Proving the ground-state spin of an eight-site piece of the triangular lattice as a hopping varies

The sites, with one orbital each, lie on a triangular grid:

 1   2   3
   4       5
     6   7   8

The 10 nearest-neighbour bonds are 1–2–3, 6–7–8, 1–4, 2–4, 3–5, 4–6, 5–7 and 5–8. The Hamiltonian is H = −t Σ hᵢⱼ + Σ εᵢnᵢ + U Σ nᵢ↑nᵢ↓, where hᵢⱼ = Σσ (c†ᵢσ cⱼσ + h.c.) hops along a bond. Here t = 1 and U = 8, so energies are in units of t. The site energy εᵢ is −3 on sites 2, 4, 5 and 7, and 0 elsewhere.

Let H(λ) be this Hamiltonian with the hopping on 2–4 and 5–7 multiplied by λ. E(S) is the finite model's lowest energy with 10 electrons and total spin S. Which spin is lowest at each point of 0.4 ≤ λ ≤ 1?

Lower bounds are rounded down, intervals where the spin is proved are rounded inwards, and those that contain a crossing outwards. Percentages come from the printed intervals.

Values on a grid prove nothing in between, but each E is a minimum of functions linear in λ, and so is concave. It therefore lies above the chord through any two lower bounds, between their points, and below the straight line ⟨H(λ)⟩ of any one trial state, whose slope is that state's hopping energy on the scaled bonds per unit λ. The lower bounds below come from verified Cholesky factorizations (the numbers of multiplets are 1176 for S = 0 and 1512 for S = 1; 7.6 s in all), and the lines from the lowest state at each point, rounded upwards.

λ | E(0) ≥ | line above E(0) | E(1) ≥ | line above E(1) | other spins ≥
0.4 | −5.6658 | −5.7283 + 0.1567λ | −5.4771 | −5.4068 − 0.1755λ | −5.0117
0.65 | −5.6714 | −5.5289 − 0.219λ | −5.5909 | −4.5982 − 1.5271λ | −5.3965
0.715 | −5.6896 | −5.4433 − 0.3443λ | −5.6914 | −4.5724 − 1.5649λ | −5.5012
0.8 | −5.7268 | −5.2969 − 0.5373λ | −5.8263 | −4.541 − 1.6065λ | −5.6404
1 | −6.0333 | −4.2543 − 1.7788λ | −6.1554 | −4.475 − 1.6802λ | −5.9763

The lines above E(0) from λ = 0.4 and 0.65 meet at λ ≈ 0.5307, at a height of −5.6451. The nearest rival chord, under E(1), is at −5.5366 there and clears both ends too, so S = 0 on that whole interval. Between λ = 0.65 and 0.715, the chord under E(1) minus the line −5.5289 − 0.219λ above E(0) goes from 0.08035 to −0.005915, which gives S = 0 from 0.65 up to 0.710. The points were chosen one at a time, each near the middle of a long stretch that was still open. Using every interval's chords and the lines from its two ends, they decide this much:

point added | proved | share of the range left open
0.4 and 1 | S = 0 on (0.4, 0.546); S = 1 on (0.886, 1) | 57%
0.8 | S = 0 on (0.4, 0.583); S = 1 on (0.732, 1) | 25%
0.65 | S = 0 on (0.4, 0.709); S = 1 on (0.72, 1) | 1.8%
0.715 | S = 0 on (0.4, 0.71339); S = 1 on (0.71368, 1) | 0.048%

The singlet and the triplet cross somewhere in 0.71339 ≤ λ ≤ 0.71368. At λ = 0.715 their lines' slopes are −0.3443 and −1.5649, so raising λ favours the triplet.